Bazley against Temple for masses 3/2, 1 and ∞ and charges −3/4, −1 and 4

In the 3D continuum (ħ = 1), three particles with masses 3/2, 1 and ∞ and charges −3/4, −1 and 4 have
H = p₁²/3 + p₂²/2 + 3/(4r₁₂) − 3/r₁₃ − 4/r₂₃.
E is the bottom of the spectrum, with particle 3 fixed.

Final and intermediate bounds are rounded outwards (lower ones down, upper ones up). Gaps come from the printed bounds.

1. Bazley's projection. Without 3/(4r₁₂) the ground state is exp(−9r₁₃/2 − 4r₂₃), at −27/4 − 8 = −59/4, and the next level is 81/16 higher. That alone gives E ≥ −14.75. The bare ground state has ⟨r₁₂⟩ = 3/9 + 3/8 − (3·(9/2)² + 7·(9/2)·4 + 3·4²)/(2·(17/2)³) ≤ 0.5173, so by Cauchy–Schwarz 3/(4r₁₂) is at least (3/4)/0.5173 times its projector. That lifts this one state and leaves the next level where it is.
E ≥ −59/4 + min((3/4)/0.5173, 81/16) ≥ −13.301. It also shows that H's second level is at least −9.688.

2. Unscreened exponents. For ψ = exp(−4.5r₁₃ − 4r₂₃),
Hψ/ψ = −14.75 + 3/(4r₁₂).
1/r₁₃ has mean and standard deviation 4.5, and 1/r₂₃ has 4, independently. Particle 2's cloud has the potential 1/r − (4 + 1/r)e^(−8r), and ⟨1/r₁₂²⟩ = ∫k dk/((1 + k²/81)(1 + k²/64))².
⟨1/r₁₂⟩ = 4.5·4·(4.5² + 3·4.5·4 + 4²)/8.5³ ≈ 2.64523
⟨1/r₁₂²⟩ = 2·18²·36.25/4.25² − 8·18⁴·ln(4.5/4)/4.25³ ≈ 11.9502, so Var(1/r₁₂) ≈ 4.9530
⟨1/(r₁₂r₁₃)⟩ = 4.5²·4·12.5/8.5² ≈ 14.0138, so their covariance is about 2.1103
⟨1/(r₁₂r₂₃)⟩ = 4²·4.5·13/8.5² ≈ 12.9550, so their covariance is about 2.3741
H's mean is −14.75 + (3/4)·2.64523, between −12.767 and −12.766, so E ≤ −12.766. Its variance, about (9/16)·4.9530, is at most 2.787.
Temple's inequality, mean − variance/(second level − mean), gives E ≥ −12.767 − 2.787/(12.766 − 9.688) ≥ −13.673.

3. Screened exponents. For ψ = exp(−4.2r₁₃ − 3.7r₂₃),
Hψ/ψ = −12.725 − 0.2/r₁₃ − 0.3/r₂₃ + 3/(4r₁₂).
1/r₁₃ has mean and standard deviation 4.2, and 1/r₂₃ has 3.7, independently.
⟨1/r₁₂⟩ = 4.2·3.7·(4.2² + 3·4.2·3.7 + 3.7²)/7.9³ ≈ 2.45689
⟨1/r₁₂²⟩ = 2·15.54²·31.33/3.95² − 8·15.54⁴·ln(4.2/3.7)/3.95³ ≈ 10.3102, so Var(1/r₁₂) ≈ 4.2739
⟨1/(r₁₂r₁₃)⟩ = 4.2²·3.7·11.6/7.9² ≈ 12.1312, so their covariance is about 1.8123
⟨1/(r₁₂r₂₃)⟩ = 3.7²·4.2·12.1/7.9² ≈ 11.1477, so their covariance is about 2.0572
H's mean is −12.725 − 0.2·4.2 − 0.3·3.7 + (3/4)·2.45689, between −12.833 and −12.832, so E ≤ −12.832. Its variance, about (0.2·4.2)² + (0.3·3.7)² + (9/16)·4.2739 − 0.3·1.8123 − 0.45·2.0572, is at most 2.873.
Temple's inequality gives E ≥ −12.833 − 2.873/(12.832 − 9.688) ≥ −13.747.

4. Retuned exponents, aimed at Temple's bound. For ψ = exp(−4.4r₁₃ − 3.88r₂₃),
Hψ/ψ = −52427/3750 − 1/(15r₁₃) − 0.12/r₂₃ + 3/(4r₁₂).
1/r₁₃ has mean and standard deviation 4.4, and 1/r₂₃ has 3.88, independently.
⟨1/r₁₂⟩ = 4.4·3.88·(4.4² + 3·4.4·3.88 + 3.88²)/8.28³ ≈ 2.57526
⟨1/r₁₂²⟩ = 2·17.072²·34.4144/4.3056² − 8·17.072⁴·ln(4.4/3.88)/4.3056³ ≈ 11.3275, so Var(1/r₁₂) ≈ 4.6955
⟨1/(r₁₂r₁₃)⟩ = 4.4²·3.88·12.16/8.28² ≈ 13.3232, so their covariance is about 1.9921
⟨1/(r₁₂r₂₃)⟩ = 3.88²·4.4·12.68/8.28² ≈ 12.2511, so their covariance is about 2.2591
H's mean is −52427/3750 − (1/15)·4.4 − 0.12·3.88 + (3/4)·2.57526, between −12.809 and −12.808, so E ≤ −12.808. Its variance, about ((1/15)·4.4)² + (0.12·3.88)² + (9/16)·4.6955 − 0.1·1.9921 − 0.18·2.2591, is at most 2.339.
Temple's inequality gives E ≥ −12.809 − 2.339/(12.808 − 9.688) ≥ −13.559.

Result: −13.301 ≤ E ≤ −12.832. Relative to the trial state's total binding, 12.832, the gaps are 14.9% (no repulsion), 3.7% (Bazley), 6.6% (Temple, unscreened exponents), 7.1% (Temple, screened exponents) and 5.7% (Temple, retuned exponents). A large basis gives −12.872 (uncertified), 0.429 above the lower bound and 0.04 below the upper. By Eckart's inequality, the ground state's weight in exp(−4.2r₁₃ − 3.7r₂₃) is at least (12.832 − 9.688)/(13.301 − 9.688) ≥ 0.87.

Second case. Three particles with masses 3/2, 1 and ∞ and charges −3/2, −1 and 4 have
H = p₁²/3 + p₂²/2 + 3/(2r₁₂) − 6/r₁₃ − 4/r₂₃.

1. Bazley's projection. Without 3/(2r₁₂) the ground state is exp(−9r₁₃ − 4r₂₃), at −27 − 8 = −35, and the next level is 6 higher. That alone gives E ≥ −35. The bare ground state has ⟨r₁₂⟩ = 3/18 + 3/8 − (3·9² + 7·9·4 + 3·4²)/(2·13³) ≤ 0.4181, so by Cauchy–Schwarz 3/(2r₁₂) is at least (3/2)/0.4181 times its projector.
E ≥ −35 + min((3/2)/0.4181, 6) ≥ −31.413. It also shows that H's second level is at least −29.

2. Unscreened exponents. For ψ = exp(−9r₁₃ − 4r₂₃),
Hψ/ψ = −35 + 3/(2r₁₂).
1/r₁₃ has mean and standard deviation 9, and 1/r₂₃ has 4, independently. Particle 2's cloud has the potential 1/r − (4 + 1/r)e^(−8r), and ⟨1/r₁₂²⟩ = ∫k dk/((1 + k²/324)(1 + k²/64))².
⟨1/r₁₂⟩ = 9·4·(9² + 3·9·4 + 4²)/13³ ≈ 3.359126
⟨1/r₁₂²⟩ = 2·36²·97/65² − 8·36⁴·ln(9/4)/65³ ≈ 19.83122, so Var(1/r₁₂) ≈ 8.5475
⟨1/(r₁₂r₁₃)⟩ = 9²·4·17/13² ≈ 32.59172, so their covariance is about 2.3596
⟨1/(r₁₂r₂₃)⟩ = 4²·9·22/13² ≈ 18.74556, so their covariance is about 5.3091
H's mean is −35 + (3/2)·3.359126, between −29.962 and −29.961, so E ≤ −29.961. Its variance, about (9/4)·8.5475, is at most 19.24.
Temple's inequality, mean − variance/(second level − mean), gives E ≥ −29.962 − 19.24/(29.961 − 29) ≥ −49.983.

3. Screened exponents. For ψ = exp(−9r₁₃ − 2.9r₂₃),
Hψ/ψ = −31.205 − 1.1/r₂₃ + 3/(2r₁₂).
1/r₁₃ has mean and standard deviation 9, and 1/r₂₃ has 2.9, independently.
⟨1/r₁₂⟩ = 9·2.9·(9² + 3·9·2.9 + 2.9²)/11.9³ ≈ 2.59752
⟨1/r₁₂²⟩ = 2·26.1²·89.41/72.59² − 8·26.1⁴·ln(9/2.9)/72.59³ ≈ 12.1259, so Var(1/r₁₂) ≈ 5.3788
⟨1/(r₁₂r₁₃)⟩ = 9²·2.9·14.8/11.9² ≈ 24.5500, so their covariance is about 1.1723
⟨1/(r₁₂r₂₃)⟩ = 2.9²·9·20.9/11.9² ≈ 11.1710, so their covariance is about 3.6382
H's mean is −31.205 − 1.1·2.9 + (3/2)·2.59752, between −30.499 and −30.498, so E ≤ −30.498. Its variance, about (1.1·2.9)² + (9/4)·5.3788 − 3.3·3.6382, is at most 10.28.
Temple's inequality gives E ≥ −30.499 − 10.28/(30.498 − 29) ≥ −37.362.

Result: −31.413 ≤ E ≤ −30.498. Relative to the trial state's total binding, 30.498, the gaps are 14.8% (no repulsion), 3.0% (Bazley), 63.9% (Temple, unscreened exponents) and 22.5% (Temple, screened exponents). A large basis gives −30.572 (uncertified). By Eckart's inequality, the ground state's weight in exp(−9r₁₃ − 2.9r₂₃) is at least (30.498 − 29)/(31.413 − 29) ≥ 0.62.